Stretching zero-point energy of iodoethane

Consider the 7 bonds of iodoethane (SMILES CCI), leaving out all other motion: 1 is C–I (2.197 Å, a = 1.43 Å⁻¹); 2 is C–C (1.515 Å, a = 1.74 Å⁻¹); 3 and 4 are C–H (1.097 Å, a = 1.95 Å⁻¹); 5 and 6 are C–H (1.100 Å, a = 1.93 Å⁻¹); 7 is C–H (1.105 Å, a = 1.94 Å⁻¹). With Δrᵢ a bond's extension and aᵢ its Morse parameter, let xᵢ = aᵢΔrᵢ ∈ ℝ, pᵢ = −i∂/∂xᵢ and yᵢ = 1 − exp(−xᵢ). Wilson's kinetic matrix and B3LYP/def2-SVP force constants, rounded and without couplings under 0.4%, give symmetric matrices g and f. In cm⁻¹, H = p·gp + y·fy, with

p·gp = 3.14p₁² + 8.51p₂² + 68.9(p₃² + p₄²) + 67.5(p₅² + p₆²) + 68.2p₇² − 2.7p₁p₂ − 1.9(p₁p₃ + p₁p₄) − 3.7(p₂p₃ + p₂p₄) − 3.5(p₂p₅ + p₂p₆ + p₃p₄) − 3.1p₂p₇ − 3.3p₅p₆ − 3.2(p₅p₇ + p₆p₇),
y·fy = 24400y₁² + 38600y₂² + 35900(y₃² + y₄²) + 36000(y₅² + y₆²) + 34600y₇² + 4200y₁y₂ + 240(y₁y₃ + y₁y₄) − 300y₁y₇ + 920(y₂y₃ + y₂y₄) + 990(y₂y₅ + y₂y₆) + 1500y₂y₇ + 290y₅y₆ + 330(y₅y₇ + y₆y₇).

Bound its lowest eigenvalue E. All claims are about this model, not about experiment.

Bounds, including any figure marked "at least", are rounded outwards (lower ones down, upper ones up); within lower bounds, ε and d·η/2 are rounded up, and the bonds' energies down. The percentages below come from the printed numbers.

Uncoupled, each bond would be a Morse oscillator with energy √(gᵢᵢfᵢᵢ) − gᵢᵢ/4, in all 276.011 + 571.009 + 2·1555.515 + 2·1541.971 + 1519.088 = 8561.080. Since |2gᵢⱼpᵢpⱼ| ≤ ε(gᵢᵢpᵢ² + gⱼⱼpⱼ²) for ε = |gᵢⱼ|/√(gᵢᵢgⱼⱼ), and likewise for f, paying for the cross terms leaves the shares (0.608, 0.371, 0.832, 0.832, 0.877, 0.877, 0.887) of the gᵢᵢ and (0.915, 0.856, 0.982, 0.982, 0.976, 0.976, 0.963) of the fᵢᵢ. So E ≥ 205.97 + 322.19 + 2·1407.25 + 2·1427.4 + 1404.6 = 7602.06, and with one quantum in bond 1 the next level is at least 8011.15.

Completing a square with any vector field F(x) gives p·gp ≥ div F − F·g⁻¹F. Take F = N(y − η) for a matrix N with diagonal d, so that div F = Σdᵢ(1 − yᵢ), and put η = f⁻¹d/2. What remains is a quadratic form, and

E ≥ tr N − d·η/2 whenever f − Nᵀg⁻¹N ⪰ 0.

For N = diag(177.4, 379.4, 1480.6, 1480.6, 1485.1, 1485.1, 1470.6) that matrix has the pivots 13500, 19500, 3140, 2190, 2590, 1860, 4.30, and E ≥ 7958.8 − 77.12. The choice N = √(gf) makes the matrix vanish. Its trace is half the sum of the harmonic frequencies 528.2, 1130.3, 3035.3, 3106.0, 3120.9, 3149.2, 3185.2, which before their rounding is at least 8627.562. It has d = (268.34, 563.58, 1572.04, 1572.04, 1558.09, 1558.09, 1535.39) and η = (0.00494, 0.00554, 0.0218, 0.0218, 0.0214, 0.0214, 0.0219), whose unrounded values give d·η/2 ≤ 86.615.

From above, take the product of exp(−bᵢ(1 − mᵢ)xᵢ + bᵢyᵢ), with b = (88.15, 67.35, 22.83, 22.83, 23.09, 23.09, 22.52) and means ⟨y⟩ = m = (0.00511, 0.00565, 0.0218, 0.0218, 0.0214, 0.0214, 0.0219). Its energy is 4237.68 (kinetic) + 4237.98 (variances) + 86.79 (m·fm). Ritz's method multiplies it by polynomials in y. Each distance below is to the best opposite bound, 8540.947 or 8541.017, relative to the anharmonic correction 86.615.

method | bound | distance | time
N diagonal | ≥ 7881.68 | 761% | 40 ms
N on bonds that meet (31 entries) | ≥ 8536.8 | 4.9% | 40 ms
N full (49 entries) | ≥ 8540.947 | 0.081% | 30 ms
degree 0 (1 function) | ≤ 8562.5 | 25% | 60 ms
degree 2 (36 functions) | ≤ 8541.65 | 0.81% | 60 ms
degree 4 (330 functions) | ≤ 8541.034 | 0.10% | 80 ms
degree 6 (1716 functions) | ≤ 8541.017 | 0.081% | 200 ms
degree 8 (6435 functions) | ≤ 8541.017 | 0.081% | 500 ms

Temple's inequality cannot start, since 8011.15 is 530 below the trial energy. So 8540.947 ≤ E ≤ 8541.017 for iodoethane, and the uncoupled value is too high by at least 20.

Forcing some entries of N to zero, and maximizing its trace again, shows what the 5 kinds of pair with the largest |NᵢⱼNⱼᵢ| are worth; the loss is the fall in the lower bound. Couplings are relative to the geometric mean of the diagonal, and the correlation of the y's is the Ritz state's.

pairs | bonds | in g | in f | correlation | loss
(1,2) | C–I, C–C | −0.261 | 0.068 | −0.160 | 82
(2,3) (2,4) | C–C, C–H | −0.076 | 0.012 | −0.040 | 82
(2,5) (2,6) | C–C, C–H | −0.073 | 0.013 | −0.039 | 73
(3,4) | C–H, C–H | −0.025 | 0 | −0.013 | 40
(5,6) | C–H, C–H | −0.024 | 0.004 | −0.014 | 32

For other masses, recalculate the full N, and the Ritz value at degree 8 with b and m adapted to the new g. A deuteron on bond 3 makes g₃₃ = 37.12 and 8128.639 ≤ E ≤ 8128.714. A deuteron on bond 5 makes g₅₅ = 36.37 and 8132.758 ≤ E ≤ 8132.831. A deuteron on bond 7 makes g₇₇ = 36.75 and 8139.080 ≤ E ≤ 8139.153. In this model deuterium therefore prefers bond 3 (C–H), by at least 4.0 cm⁻¹.

Gaps and ratios use the printed bounds unless stated. Intermediate decimals and uncertified values are each rounded from full precision. The final lower bound is that of the full N, kept to eight decimals.